Bounds on the spin states of a dimer of σ-bonded four-orbital ions with nine electrons

The cluster has eight orbitals and nine electrons, with model parameters in eV:
- ions A and B: orbitals σ, a, b and c at ε = 0; U = 1.5, J = 0.3
Each atom has Σ εᵢnᵢ + U Σ nᵢ↑nᵢ↓, plus Kanamori's (U − 5J/2)nᵢnⱼ − 2J Sᵢ·Sⱼ + J(c†ᵢ↑c†ᵢ↓cⱼ↓cⱼ↑ + h.c.) for each pair of its orbitals. The hopping −t Σσ (c†ᵢσ cⱼσ + h.c.) has t = 0.8 for A(σ)–B(σ).

E(S) is this finite model's lowest energy with total spin S, measured from 11.4 eV, the rounded minimum without hopping. Which spin is lowest, and how much of the Hilbert space does a proof need?

Bounds are rounded outwards (lower ones down, upper ones up, after a tiny safety margin that can shift even round values). Unless stated otherwise, differences and percentages come from the printed numbers, and those marked ≤ are rounded up.

Write n(s) for an atom with n electrons and spin s. The atomic multiplets used below are
- A and B: 3(3/2) at 1.8; 3(1/2) at 2.7; 4(2) at 3.6; 4(1) at 4.8 and 5.4; 4(0) at 5.4 and 6; 5(3/2) at 7.8; 5(1/2) at 8.7; 6(1) at 12.6; 6(0) at 13.2

Sort the states of spin S into classes by the multiplet on each atom, merging classes that differ by a symmetry of the bond pattern. If a state's parts have lengths xₖ, then ⟨H⟩ ≥ Σ fₖxₖ² − 2Σ τₖₗxₖxₗ, where fₖ is class k's atomic energy and τₖₗ, for l < k, is the norm of the hopping between two classes. So this comparison matrix's lowest eigenvalue bounds E(S) from below. H also conserves the parity of the electron count in each of {A(σ), B(σ)}, A(a), A(b), A(c), B(a), B(b) and B(c), so each parity sector can have its own matrix, and E(S) is at least the least of their bounds. Numerically a lowest state lies in (even, odd, odd, even, odd, odd, odd) for S = 1/2 and (odd, odd, odd, odd, odd, odd, odd) for S = 7/2. There the matrix has 10 classes for S = 1/2 and one class for S = 7/2. Hopping within a class lowers f by the amount shown.

class | A B | f | τ to earlier rows, S = 1/2 | τ to earlier rows, S = 7/2 | x² at the bound, S = 7/2 | true weight
1 | 5(3/2) 4(2) | 0 | – | 0.800 within | 1.000 | 1.000
2 | 5(3/2) 4(1) | 1.2 | 0.632 to 1, 0.163 within | no such state | – | –
3 | 5(3/2) 4(1) | 1.8 | 0.632 to 1, 0.163 to 2 | no such state | – | –
4 | 5(1/2) 4(1) | 2.1 | 0.653 to 2, 0.462 to 3, 0.231 within | no such state | – | –
5 | 5(1/2) 4(0) | 2.7 | 0.693 to 4, 0.400 within | no such state | – | –
6 | 5(1/2) 4(1) | 2.7 | 0.653 to 2, 0.231 to 4, 0.400 to 5 | no such state | – | –
7 | 6(1) 3(3/2) | 3 | 0.894 to 1, 0.231 to 2, 0.653 to 4 | no such state | – | –
8 | 5(1/2) 4(0) | 3.3 | 0.693 to 4, 0.400 to 5 | no such state | – | –
9 | 6(1) 3(1/2) | 3.9 | 0.924 to 2, 0.327 to 4, 0.566 to 5 | no such state | – | –
10 | 6(0) 3(1/2) | 4.5 | 0.980 to 4, 0.566 to 5 | no such state | – | –

With their entries unrounded, the matrices' lowest eigenvalues are at least −0.9347 and −0.8001. Next, keep all states below a cut in f. Alone they give an upper bound. Keeping their coupling to the rest, whose own block is replaced by floors from its comparison matrix, gives a lower bound. For S = 7/2 the cuts keep 8, 8 and 8 of 8 states. The last row is a verified diagonalization, and the others took 49 s in all.

method | E(1/2) | E(3/2) | E(5/2) | E(7/2)
classes by charge alone | ≥ −0.860 | ≥ −0.954 | ≥ −1.030 | ≥ −0.801
classes by multiplet | ≥ −1.670 | ≥ −1.835 | ≥ −1.401 | ≥ −0.801
classes by multiplet and parity | ≥ −0.935 | ≥ −1.023 | ≥ −0.857 | ≥ −0.801
cut at 1 eV | [−0.935, −0.199] | [−1.023, −0.399] | [−0.801, −0.599] | [−0.801, −0.799]
cut at 3 eV | [−0.683, −0.513] | [−0.635, −0.616] | [−0.712, −0.711] | [−0.801, −0.799]
cut at 6 eV | [−0.683, −0.682] | [−0.635, −0.634] | [−0.712, −0.711] | [−0.801, −0.799]
all states | [−0.6825, −0.6824] | [−0.6341, −0.6340] | [−0.7115, −0.7114] | [−0.8001, −0.7999]

For S = 7/2 the multiplet bound in the sector shown is tight to 10⁻⁶ eV before rounding. Finer classes needn't help: for S = 1/2, 3/2 and 5/2, splitting the charge classes by multiplet lowers the bound. The ground state is an octet, and the sextet is 88.4 to 88.7 meV higher. Given its upper bound, the rows down to the cut at 3 eV already exclude the other spins shown. Comparing the bounds by multiplet and parity with each other would wrongly favour S = 3/2.

With every hopping scaled, the bound by multiplet and parity and a numerical eigenvector give these brackets.

factor | E(1/2) | E(3/2) | E(5/2) | E(7/2) | width/|E(7/2)|
0.25 | [−0.0810, −0.0782] | [−0.1251, −0.1211] | [−0.1649, −0.1615] | [−0.20001, −0.19999] | ≤0.02%
0.5 | [−0.226, −0.199] | [−0.301, −0.271] | [−0.362, −0.338] | [−0.40001, −0.39999] | ≤0.01%
1.5 | [−2.340, −1.318] | [−2.180, −1.272] | [−1.577, −1.184] | [−1.20001, −1.19999] | ≤0.01%
2 | [−4.051, −2.023] | [−3.428, −1.983] | [−2.465, −1.912] | [−1.60001, −1.59999] | ≤0.01%